Seven strictly correlated electrons in a harmonic dot

In the continuous plane, seven electrons have the angle-averaged density ρ of oscillator orbitals of unit length, with four internal states. By radial nodes and angular momentum, the occupations are 4 in (0, 0) and 3 in (0, 1). Pairs at distance d repel with w = 1/d. V is the least mean repulsion of any plan, a joint distribution of the 7 positions with density ρ.

Bounds on V are rounded outwards (lower ones down, upper ones up), and percentages come from the printed numbers unless stated otherwise.

A first bound uses only ∫r²ρ = 4·1 + 3·2 = 10. As Σ_{i<j} d² = 7Σ|r_i|² − |Σr_i|², the mean d² of the 21 pairs is at most (1/3)·10 ≈ 3.33, and since w is falling and convex in d², V is at least 21 times w at that d²: V ≥ 11.5.

Upper bounds. The mean number N(r) within r is 1, 2, … at r = 0.510, 0.740, 0.938, 1.13, 1.35, 1.65. Cut ρ into 1400 thin annuli of equal weight, deal them into 200 equally likely configurations, optimize each one's angles and rotate it at random. Placing electrons at N(r) = t, 1 + t, 2 + t, … for 0 < t < 1 gives V ≤ 14.3189, the zigzag t, 2 − t, 2 + t, 4 − t, 4 + t, … gives 14.2445, and annealing the deal gives 14.2180 (3 s).

Lower bounds. Suppose w ≥ g = u(r) + u(r′) + Σ_{l≤L} K_l(r, r′) cos lθ at all radii and mutual angles θ, where each kernel K_l is positive semidefinite. Summed over all pairs and self-pairs, its term is a sum of squared multipole moments, which average at least those of ρ (zero for l > 0). So V ≥ 6∫ρu + ½∬ρρK₀ − ½Σ∫ρK_l(r, r). A semidefinite program finds g in 18 radial splines, and interval arithmetic checks it everywhere, lowering it slightly where needed. Gaps to the best plan are relative to its repulsion:
L | unknowns | V ≥ | gap | time | g at r = r′ = 1
0 | 171 | 10.8785 | 23% | 4 s | 0.500
1 | 342 | 13.3956 | 5.8% | 6 s | 0.700 + 0.271 cos θ
2 | 513 | 14.0607 | 1.1% | 8 s | 0.807 + 0.415 cos θ + 0.108 cos 2θ
3 | 684 | 14.1971 | 0.15% | 8 s | 0.865 + 0.499 cos θ + 0.169 cos 2θ + 0.040 cos 3θ
4 | 855 | 14.2028 | 0.11% | 10 s | 0.879 + 0.520 cos θ + 0.185 cos 2θ + 0.051 cos 3θ + 0.007 cos 4θ
6 | 1197 | 14.2036 | 0.10% | 14 s | 0.877 + 0.518 cos θ + 0.184 cos 2θ + 0.050 cos 3θ + 0.006 cos 4θ
Terms of g under 0.0005 in size are left out.

So 14.2036 ≤ V ≤ 14.2180. What follows is uncertified. In the best plan, multipole fluctuations account for 3% of the unrounded gap (l = 0), 26% (l = 1), 6% (l = 2), 9% (l = 4) and 2% (l = 5). The rest is any other l, w − g on the plan's pairs, and discretization.

The bound's derivative approximates the Kantorovich potential v = δV/δρ; a trap −v would balance the repulsion. The last three columns are averages over the best plan, for an electron at r and for the count within r:
r | N(r) | ρ | v − v(2.2) | r² × outward force | distance to nearest neighbour | count's variance
0.22 | 0.19 | 1.3 | 3.52 | 0.04 | 0.94 | 0.15
0.39 | 0.60 | 1.2 | 3.35 | 0.20 | 0.98 | 0.24
0.57 | 1.24 | 1.1 | 3.07 | 0.59 | 0.94 | 0.18
0.72 | 1.91 | 1.1 | 2.77 | 1.14 | 0.96 | 0.40
0.85 | 2.55 | 0.95 | 2.48 | 1.68 | 0.97 | 0.39
0.97 | 3.17 | 0.85 | 2.20 | 2.24 | 0.98 | 0.14
1.1 | 3.83 | 0.72 | 1.89 | 2.81 | 1.1 | 0.37
1.2 | 4.32 | 0.63 | 1.66 | 3.19 | 1.1 | 0.45
1.4 | 5.19 | 0.44 | 1.24 | 3.89 | 1.1 | 0.64
1.6 | 5.87 | 0.29 | 0.860 | 4.51 | 1.2 | 0.12
1.8 | 6.35 | 0.17 | 0.531 | 4.98 | 1.3 | 0.23
2.2 | 6.83 | 0.047 | 0 | 5.58 | 1.6 | 0.14

How closely the rounded series for g follow w at r = r′ = 1:
θ | w | L = 1 | L = 2 | L = 4 | L = 6
15° | 3.831 | 0.962 | 1.301 | 1.581 | 1.575
30° | 1.932 | 0.935 | 1.220 | 1.418 | 1.415
45° | 1.307 | 0.892 | 1.100 | 1.204 | 1.202
60° | 1.000 | 0.836 | 0.961 | 0.992 | 0.991
75° | 0.821 | 0.770 | 0.821 | 0.821 | 0.819
90° | 0.707 | 0.700 | 0.699 | 0.701 | 0.699
105° | 0.630 | 0.630 | 0.606 | 0.624 | 0.622
120° | 0.577 | 0.565 | 0.546 | 0.574 | 0.573
150° | 0.518 | 0.465 | 0.502 | 0.518 | 0.517
180° | 0.500 | 0.429 | 0.500 | 0.500 | 0.499

Each program's dual is a relaxed pair distribution. In any plan 7 + 2⟨Σ_{i<j} cos lθ⟩ is a mean square, but these distributions need to keep it nonnegative only for l ≤ L:
l | L = 1 | L = 2 | L = 4 | L = 6 | plan
1 | 0.4 | 0.2 | 0.04 | 0.04 | 0.04
2 | −29 | 1.7 | 1.9 | 2.0 | 2.4
3 | 25 | −19 | 0.8 | 0.8 | 0.3
4 | 31 | 30 | 1.0 | 1.2 | 3
5 | −15 | 5 | 17 | 18 | 19
6 | −2.3 | 18 | 5 | 8 | 7

Some of the plan's configurations, as radii and angles from the outermost, with their repulsion before rounding:
2.3 at 0°, 1.2 at 178°, 1.1 at 247°, 1.1 at 109°, 0.84 at 316°, 0.82 at 39°, 0.16 at 182°: repulsion 14.2
2.1 at 0°, 1.3 at 157°, 1.3 at 230°, 1.0 at 90°, 0.90 at 296°, 0.65 at 18°, 0.28 at 185°: repulsion 14.3
1.9 at 0°, 1.5 at 165°, 1.3 at 239°, 1.1 at 98°, 0.80 at 303°, 0.63 at 30°, 0.36 at 184°: repulsion 14.3
1.8 at 0°, 1.5 at 148°, 1.4 at 227°, 0.96 at 84°, 0.88 at 290°, 0.54 at 11°, 0.42 at 182°: repulsion 14.2
1.7 at 0°, 1.6 at 158°, 1.4 at 240°, 1.0 at 95°, 0.76 at 298°, 0.55 at 28°, 0.48 at 188°: repulsion 14.2